A sum of squares for the transverse-field Ising model on two squares that share a corner

Each site has a spin ½ with Pauli matrices X, Y, Z, and a string is a product of these. Enclose the lowest eigenvalue E₀ of
  (a) H = Z₁Z₂ + Z₁Z₃ + 2Z₂Z₄ + 2Z₃Z₄ + 2Z₄Z₅ + 2Z₄Z₆ + Z₅Z₇ + Z₆Z₇ − X₁ − 5X₂ − 5X₃ − X₄ − 5X₅ − 5X₆ − X₇
  (b) H = 2Z₁Z₂ + 2Z₁Z₃ + 2Z₂Z₄ + 2Z₃Z₄ + 2Z₄Z₅ + 2Z₄Z₆ + 2Z₅Z₇ + 2Z₆Z₇ − 2X₁ − 2X₂ − 2X₃ − 5X₄ − 2X₅ − 2X₆ − 2X₇

Bounds are rounded outwards (lower ones down, upper ones up). Unless stated otherwise, percentages come from the rounded numbers as printed.

(a) Giving each term its own lowest eigenvalue, E₀ ≥ −35. The aim is to write the energy as a constant plus squares A†A, whose means cannot be negative. H is unchanged by the site permutations (1 7)(2 5 3 6) and (2 3). Average the ground state over the group that these generate, and write ≃ between operators that then have equal means. Then H ≃ 4Z₁Z₂ + 8Z₂Z₄ − 2X₁ − 20X₂ − X₄. In A†A, two strings with real coefficients leave a cross term only if they commute, and a relative factor i reverses that. Take
  A₁ = 10 − 3X₄ − 6X₇ − 4Z₄Z₇
    A₁² = 161 − 60X₄ − 120X₇ − 80Z₄Z₇ + 36X₄X₇ ≃ 161 − 60X₄ − 120X₁ − 80Z₁Z₄ + 36X₁X₄
  A₂ = Z₁ + 6Z₃ + 2Z₄ − 5iY₃
    A₂†A₂ = 66 + 12Z₁Z₃ + 4Z₁Z₄ + 24Z₃Z₄ − 60X₃ ≃ 66 + 12Z₁Z₂ + 4Z₁Z₄ + 24Z₂Z₄ − 60X₂
Let W = A₁² + 20A₂†A₂, and compare it with the energy term by term:
operator | coefficient in W | in 60H
Z₁Z₂ | 20·12 = 240 | 240
Z₂Z₄ | 20·24 = 480 | 480
X₁ | −120 | −120
X₂ | 20·(−60) = −1200 | −1200
X₄ | −60 | −60
Z₁Z₄ | −80 + 20·4 = 0 | 0
X₁X₄ | 36 | 0
1 | 161 + 20·66 = 1481 | 0
So 60H ≃ W − 1481 − 36X₁X₄. As ⟨W⟩ ≥ 0 and no string's mean exceeds 1 in size, E₀ ≥ (−1481 − 36)/60 = −1517/60 ≥ −25.2834.

For an upper bound, take these blocks side by side (unnormalized, with Z = 1 on ↑):
  3|↑↑⟩ + 5|↑↓⟩ + 2|↓↑⟩ + 2|↓↓⟩ on sites 1 and 3, with ⟨X₁⟩ = 16/21, ⟨Z₁⟩ = 13/21, ⟨X₃⟩ = 19/21, ⟨Z₃⟩ = ⟨Z₁Z₃⟩ = −8/21
  3|↑↑⟩ + |↑↓⟩ + 5|↓↑⟩ + |↓↓⟩ on sites 2 and 4, with ⟨X₂⟩ = ⟨Z₄⟩ = 8/9, ⟨Z₂⟩ = ⟨Z₂Z₄⟩ = −4/9, ⟨X₄⟩ = 4/9
  2|↑⟩ + 3|↓⟩ on site 5, with ⟨X₅⟩ = 12/13, ⟨Z₅⟩ = −5/13
  3|↑↑⟩ + 2|↑↓⟩ + 5|↓↑⟩ + 2|↓↓⟩ on sites 6 and 7, with ⟨X₆⟩ = 19/21, ⟨Z₆⟩ = ⟨Z₆Z₇⟩ = −8/21, ⟨X₇⟩ = 16/21, ⟨Z₇⟩ = 13/21
A term's mean is the product of its parts' means in the blocks. This gives ⟨H⟩ = (13/21)·(−4/9) − 8/21 + 2·(−4/9) + 2·(−8/21)·(8/9) + 2·(8/9)·(−5/13) + 2·(8/9)·(−8/21) + (−5/13)·(13/21) − 8/21 − 16/21 − 5·(8/9) − 5·(19/21) − 4/9 − 5·(12/13) − 5·(19/21) − 16/21 ≤ −24.2779.

Hence −25.2834 ≤ E₀ ≤ −24.2779, a gap of 4.1% of the trial energy's depth below the spectrum's mean (at 0). Numerically (uncertified) E₀ ≈ −24.8923, so the upper bound has 61% of the slack. Of the unrounded lower bound's slack in the ground state, in shares rounded to add up, the squares in turn hold 24%, 28%, and the leftover terms 48%.

(b) Term by term, E₀ ≥ −33. Average as before. Then H ≃ 8Z₁Z₂ + 8Z₂Z₄ − 4X₁ − 8X₂ − 5X₄. Take
  A₁ = 4Z₁Z₃ − 3X₁ + 6X₄ + 2iZ₁Y₂ − 2iZ₁Y₃ − 2iY₂Z₄ − 2iY₃Z₄ − 2iY₄Z₅ − 3iY₄Z₆
    A₁†A₁ = 90 + 48Z₁Z₃X₄ − 16X₃ − 16Z₁X₃Z₄ − 36X₁X₄ − 12Y₁Y₂ + 12Y₁Y₃ − 24Y₂Y₄ − 24Y₃Y₄ + 24Z₄Z₅ + 36Z₄Z₆ − 8Z₁Y₂Y₄Z₅ − 12Z₁Y₂Y₄Z₆ + 8Z₁Y₃Y₄Z₅ + 12Z₁Y₃Y₄Z₆ + 12Z₅Z₆ ≃ 90 + 48Z₁Z₂X₄ − 16X₂ − 16Z₁X₂Z₄ − 36X₁X₄ − 48Y₂Y₄ + 60Z₂Z₄ + 12Z₂Z₃
  A₂ = 8 + 3Z₅Z₇ + 2Z₆Z₇ − 3X₄ − 4X₇ + iY₂Z₄ + iY₄Z₅ − Z₄Z₇
    A₂†A₂ = 105 + 48Z₅Z₇ + 32Z₆Z₇ − 48X₄ − 64X₇ − 16Z₄Z₇ + 12Z₅Z₆ − 20X₄Z₅Z₇ − 12X₄Z₆Z₇ − 4Z₄Z₆ + 24X₄X₇ − 6Y₂Y₄ ≃ 105 + 80Z₁Z₂ − 48X₄ − 64X₁ − 16Z₁Z₄ + 12Z₂Z₃ − 32Z₁Z₂X₄ − 4Z₂Z₄ + 24X₁X₄ − 6Y₂Y₄
  A₃ = 10 + 2Z₁Z₃ + 5Z₃Z₄ − 6X₃ + iZ₁Y₃ − 3iZ₃Y₄ − Z₂Z₃
    A₃†A₃ = 176 + 52Z₁Z₃ + 100Z₃Z₄ − 116X₃ − 20Z₂Z₃ + 20Z₁Z₄ − 4Z₁Z₂ + 10Z₁X₃Z₄ − 30X₄ − 10Z₂Z₄ + 36Y₃Y₄ − 2Z₁Z₂X₃ ≃ 176 + 48Z₁Z₂ + 90Z₂Z₄ − 116X₂ − 20Z₂Z₃ + 20Z₁Z₄ + 10Z₁X₂Z₄ − 30X₄ + 36Y₂Y₄ − 2Z₁Z₂X₃
Let W = 2A₁†A₁ + 3A₂†A₂ + 3A₃†A₃:
operator | in W | in 48H
Z₁Z₂ | 3·80 + 3·48 = 384 | 384
Z₂Z₄ | 2·60 + 3·(−4) + 3·90 = 378 | 384
X₁ | 3·(−64) = −192 | −192
X₂ | 2·(−16) + 3·(−116) = −380 | −384
X₄ | 3·(−48) + 3·(−30) = −234 | −240
Z₁Z₂X₄ | 2·48 + 3·(−32) = 0 | 0
Z₁X₂Z₄ | 2·(−16) + 3·10 = −2 | 0
X₁X₄ | 2·(−36) + 3·24 = 0 | 0
Y₂Y₄ | 2·(−48) + 3·(−6) + 3·36 = −6 | 0
Z₂Z₃ | 2·12 + 3·12 + 3·(−20) = 0 | 0
Z₁Z₄ | 3·(−16) + 3·20 = 12 | 0
Z₁Z₂X₃ | 3·(−2) = −6 | 0
1 | 2·90 + 3·105 + 3·176 = 1023 | 0
So 48H ≃ W − 1023 + 6Z₂Z₄ − 4X₂ − 6X₄ + 2Z₁X₂Z₄ + 6Y₂Y₄ − 12Z₁Z₄ + 6Z₁Z₂X₃. Thus E₀ ≥ (−1023 − 6 − 4 − 6 − 2 − 6 − 12 − 6)/48 = −355/16 = −22.1875.

For an upper bound, take these blocks side by side:
  2|↑↑⟩ + 7|↑↓⟩ + |↓↑⟩ + 2|↓↓⟩ on sites 1 and 3, with ⟨X₁⟩ = ⟨X₃⟩ = 16/29, ⟨Z₁⟩ = 24/29, ⟨Z₃⟩ = −24/29, ⟨Z₁Z₃⟩ = −21/29
  2|↑↑⟩ + |↑↓⟩ + 6|↓↑⟩ + 2|↓↓⟩ on sites 2 and 4, with ⟨X₂⟩ = ⟨X₄⟩ = 28/45, ⟨Z₂⟩ = −7/9, ⟨Z₄⟩ = 7/9, ⟨Z₂Z₄⟩ = −29/45
  |↑⟩ + 3|↓⟩ on site 5, with ⟨X₅⟩ = 3/5, ⟨Z₅⟩ = −4/5
  2|↑↑⟩ + |↑↓⟩ + 7|↓↑⟩ + 2|↓↓⟩ on sites 6 and 7, with ⟨X₆⟩ = ⟨X₇⟩ = 16/29, ⟨Z₆⟩ = −24/29, ⟨Z₇⟩ = 24/29, ⟨Z₆Z₇⟩ = −21/29
This gives ⟨H⟩ = 2·(24/29)·(−7/9) + 2·(−21/29) + 2·(−29/45) + 2·(−24/29)·(7/9) + 2·(7/9)·(−4/5) + 2·(7/9)·(−24/29) + 2·(−4/5)·(24/29) + 2·(−21/29) − 2·(16/29) − 2·(28/45) − 2·(16/29) − 5·(28/45) − 2·(3/5) − 2·(16/29) − 2·(16/29) ≤ −20.5854.

Hence −22.1875 ≤ E₀ ≤ −20.5854, a gap of 7.8% of the trial energy's depth below the spectrum's mean (at 0). Numerically E₀ ≈ −21.0647, so the lower bound has 70% of the slack. The squares hold 20%, 18%, 16%, and the leftover terms 46%.